Weighted cluster bounds for the ionic Hubbard model on the Lieb ladder at n = 1

Spin-½ electrons move on an infinite one-dimensional lattice with sites A, B, C, D and E in each cell. Each cell's bonds, with the far end's cell offset in brackets, are of two types:
  α: A–C, B–D, C–A(1), D–B(1)
  β: A–E, B–E
Coordination numbers are 3 for A and B, and 2 for C, D and E.

  H = −Σ_bonds t T_ij + Σ_sites [(U/2) q_i² + ε q_i],

with T_ij = Σ_σ (c†_iσ c_jσ + h.c.) and q_i = n_i − 1. Here t = 1 and U = 4; ε = −2 on A and B; ε = 2 on C, D and E. There is n = 1 electron per site, and e is the ground-state energy per site. How well do clusters of 2 to 8 sites, and stars, bound e from below?

Bounds are rounded outwards (lower ones down, upper ones up), and levels are rounded down unless marked “about”. Unless stated otherwise, gaps and percentages come from the printed numbers.

Single bonds. Sharing each site's terms equally among its bonds writes H − μ Σ q_i, with μ = 2.9, as a sum of two-site operators h.
  α, 4 per cell (1 = A, 2 = C): h = −T_12 + (2/3) q_1² + q_2² − (49/30) q_1 − 0.45 q_2. Its covalent and two ionic singlets form [[0, −√2, −√2], [−√2, 29/60, 0], [−√2, 0, 2.85]]. With N = 0 to 4 electrons the lowest levels are 3.75, 1.875 − 0.025√1889 ≥ 0.7884, −1.4804, −1.4634 and −5/12.
  β, 2 per cell (1 = A, 2 = E): the same h as α.
A cell has ⟨Σ q_i⟩ = 0, so e ≥ [4 × (−1.4804) + 2 × (−1.4804)]/5 ≥ −1.7765.

Stars. Give each site its own terms, with μ = 0.5, and half of each of its bonds. Its neighbours then enter through a single orbital 2, with hopping ½√(Σt²).
  A and B: Σt² = 3 × 1², so h = −√0.75 T_12 + 2 q_1² − 2.5 q_1, with lowest levels 4.5, 2.25 − 0.25√93 ≥ −0.1610, −1.6042, −0.25 − 0.25√13 ≥ −1.1514 and −0.5 for N = 0 to 4.
  C and D: Σt² = 2 × 1², so h = −√0.5 T_12 + 2 q_1² + 1.5 q_1, with lowest levels 0.5, −0.5, −0.9268, 1.75 − 0.25√57 ≥ −0.1375 and 3.5 for N = 0 to 4.
  E: Σt² = 2 × 1², so h = −√0.5 T_12 + 2 q_1² + 1.5 q_1, with lowest levels 0.5, −0.5, −0.9268, 1.75 − 0.25√57 ≥ −0.1375 and 3.5 for N = 0 to 4.
So e ≥ [2 × (−1.6042) + 2 × (−0.9268) − 0.9268]/5 ≥ −1.1978.

Upper bounds come from trial states. Uncorrelated sites, filled at random so as to minimize just the on-site terms, have energy 0. A Hartree–Fock state (local spins up to 0.29, a net spin of 0.10 per site, densities that differ by up to 0.15 on equivalent sites) gives e ≤ −0.8924. Matrix-product states of bond dimension 16, 40 and 100 give e ≤ −0.9387, −0.9595 and −0.9616, the last with Sᶻ = 1/2 per cell. A gap is the distance from a lower bound to −0.9616, relative to the energy 0.9616 gained over the uncorrelated sites.

Anderson's clusters. Averaging a ground state over the lattice's symmetries keeps its energy and gives equivalent terms equal means. The equivalent sites are A ~ B and C ~ D. So if a cluster operator h has the same total coefficient, for each type of term, as one cell of H − μ Σ q_i, then 5e = ⟨h⟩, which is at least the lowest level λ of h over all sectors of particle number and Sᶻ. Each bound has its own best μ, and a cluster's means refer to a mixture of the lowest states of h with the right density. The table gives the lower bound on e when each total is shared equally, and when the shares are optimized. Sites are named by position, so B1 is site B of cell 1.
row | sites | shape | bonds | largest sector | equal weights | optimized | gap | seconds
(a) | A0 C0 E0 | path | 1α 1β | 9 | −1.4046 | −1.4046 | 46% | <0.1
(b) | A0 B0 C0 E0 | path | 1α 2β | 36 | −1.5762 | −1.3996 | 46% | 0.1
(c) | C0 A1 C1 E1 | star | 2α 1β | 36 | −1.0592 | −1.0592 | 10% | <0.1
(d) | A0 B0 C0 D0 E0 | path | 2α 2β | 100 | −1.3859 | −1.3859 | 44% | <0.1
(e) | C0 A1 B1 C1 E1 | tree | 2α 2β | 100 | −1.2266 | −1.0585 | 10% | 0.2
(f) | C0 D0 A1 B1 C1 E1 | tree | 3α 2β | 400 | −1.1475 | −1.0569 | 9.9% | 0.6
(g) | A0 C0 A1 B1 C1 E1 | tree | 3α 2β | 400 | −1.2339 | −1.0456 | 8.7% | 0.8
(h) | C0 D0 A1 B1 C1 D1 E1 | tree | 4α 2β | 1225 | −1.0334 | −1.0334 | 7.5% | 0.6
(i) | A0 C0 A1 B1 C1 E1 A2 | tree | 4α 2β | 1225 | −1.2766 | −1.0418 | 8.3% | 2
(j) | A0 B0 C0 D0 E0 A1 B1 E1 | 8-ring | 4α 4β | 4900 | −1.1690 | −1.1690 | 22% | 2
(k) | A0 C0 D0 A1 B1 C1 D1 E1 | tree | 5α 2β | 4900 | −1.1137 | −1.0247 | 6.6% | 9
With equal weights (b), (d), (e), (f), (g), (i), (j) and (k) each lose to some smaller cluster. At equal size, optimized (k) beats (j) despite having fewer bonds.

Number the sites as listed, from 1. Row (b) has bonds α 13, β 14 24. Its optimized weights, at μ = 0.9, round to
  h = −4 T_13 − 1.84 T_14 − 0.16 T_24 + 4.06 q_1² − 0.06 q_2² + 4 q_3² + 2 q_4² − 5.79 q_1 − 0.01 q_2 + 2.2 q_3 + 1.1 q_4.
With 0, 1, 2, … electrons the lowest levels are about 12.50, 0.73, −6.28, −6.996, −6.998, −6.997, −4.99, −0.48, 7.50. The proved minimum gives e ≥ −6.9982/5 ≥ −1.3997. A separate certificate, not shown, has less rounded coefficients, and its own minimum over all particle numbers gives −1.3996.

Row (f) has bonds α 13 24 35, β 36 46. Its optimized weights, at μ = 0.35, round to
  h = −3.94(T_13 + T_35)/2 − 0.06 T_24 − 1.88 T_36 − 0.12 T_46 + 3.97 q_3² + 0.03 q_4² + 3.9(q_1² + q_5²)/2 + 0.1 q_2² + 2 q_6² − 4.63 q_3 − 0.07 q_4 + 3.22(q_1 + q_5)/2 + 0.08 q_2 + 1.65 q_6.
The levels are about 9.75, −0.05, −4.89, −5.10, −5.247, −5.283, −5.284, −5.20, −5.00, −3.07, 0.06, 4.81, 10.25. The proved minimum gives e ≥ −5.2844/5 ≥ −1.0569.

Row (g) has bonds α 12 23 35, β 36 46. Its optimized weights, at μ = 0.61, round to
  h = −0.24 T_12 − 2 T_23 − 1.76 T_35 − 1.84 T_36 − 0.16 T_46 − 0.15 q_1² + 4.24 q_3² − 0.09 q_4² + 2.62 q_2² + 1.38 q_5² + 2 q_6² − 0.01 q_1 − 5.2 q_3 − 0.01 q_4 + 1.72 q_2 + 1.06 q_5 + 1.39 q_6.
The levels are about 11.05, 0.55, −4.48, −5.00, −5.233, −5.231, −5.228, −5.229, −5.203, −3.69, −0.92, 3.52, 8.95. The proved minimum gives e ≥ −5.2333/5 ≥ −1.0467. A separate certificate with less rounded coefficients gives −1.0456.

Row (i) has bonds α 12 23 35 57, β 36 46. In its certificate, at μ = 0.61, h is the sum over rows of the coefficient times the average of the operators.
operators | equal share | mean at equal shares (uncertified) | optimized coefficient, rounded
T_ij on α bonds, total −4:
  T_12, T_57 | 1/2 | 1.47 | −0.33
  T_23, T_35 | 1/2 | 0.89 | −3.67
T_ij on β bonds, total −2:
  T_36 | 1/2 | 0.89 | −1.83
  T_46 | 1/2 | 1.47 | −0.17
q_i² on A and B, total 4:
  q_1², q_7² | 1/2 | 0.54 | −0.12
  q_3² | 1/4 | 0.56 | 4.18
  q_4² | 1/4 | 0.54 | −0.06
q_i on A and B, total −5.22:
  q_1, q_7 | 1/2 | 0.51 | 0.02
  q_3 | 1/4 | 0.47 | −5.25
  q_4 | 1/4 | 0.51 | 0.01
The terms that leave no choice add 4(q_2² + q_5²)/2 + 2 q_6² + 2.78(q_2 + q_5)/2 + 1.39 q_6.
The levels are about 11.05, 0.60, −4.39, −4.81, −5.195, −5.191, −5.204, −5.207, −5.209, −5.12, −5.05, −3.43, −0.49, 3.91, 8.95. The proved minimum gives e ≥ −5.2091/5 ≥ −1.0419. A separate certificate with less rounded coefficients gives −1.0418. Equal weights let ⟨T_46⟩ exceed ⟨T_36⟩ by 0.58, and the optimum brings both to about 0.97.

Reweighting (i) gains 0.2348, or 75% of its gap at equal weights. By the unrounded bounds of separate runs, reweighting only T_ij gives 51% of that gain, only q_i gives under 1% and only q_i² gives under 1%. Reweighting all but T_ij gives 3%, all but q_i gives 61% and all but q_i² gives 79%.

The gap 0.0802 of (i) splits among the terms of H by the difference of their uncertified means:
term | coefficient per site | mean in the bound | in the best trial state | part of the gap
T_ij on α bonds | −0.8 | 0.9697 | 0.9175 | 0.0418
T_ij on β bonds | −0.4 | 0.9696 | 0.8656 | 0.0416
q_i² on A and B | 0.8 | 0.5066 | 0.5316 | 0.0200
q_i² on C and D | 0.8 | 0.3507 | 0.4069 | 0.0450
q_i² on E | 0.4 | 0.3507 | 0.3221 | −0.0114
q_i on A and B | −0.8 | 0.4402 | 0.4757 | −0.0284
q_i on C and D | 0.8 | −0.2935 | −0.3486 | −0.0441
q_i on E | 0.4 | −0.2935 | −0.2542 | 0.0157

Result: −1.0247 ≤ e ≤ −0.9616, a gap of 6.6%. The lower bound comes from row (k), by a separate certificate that is not shown. The best mean-field energy found, −0.8924, is too high by 0.0692 to 0.1323.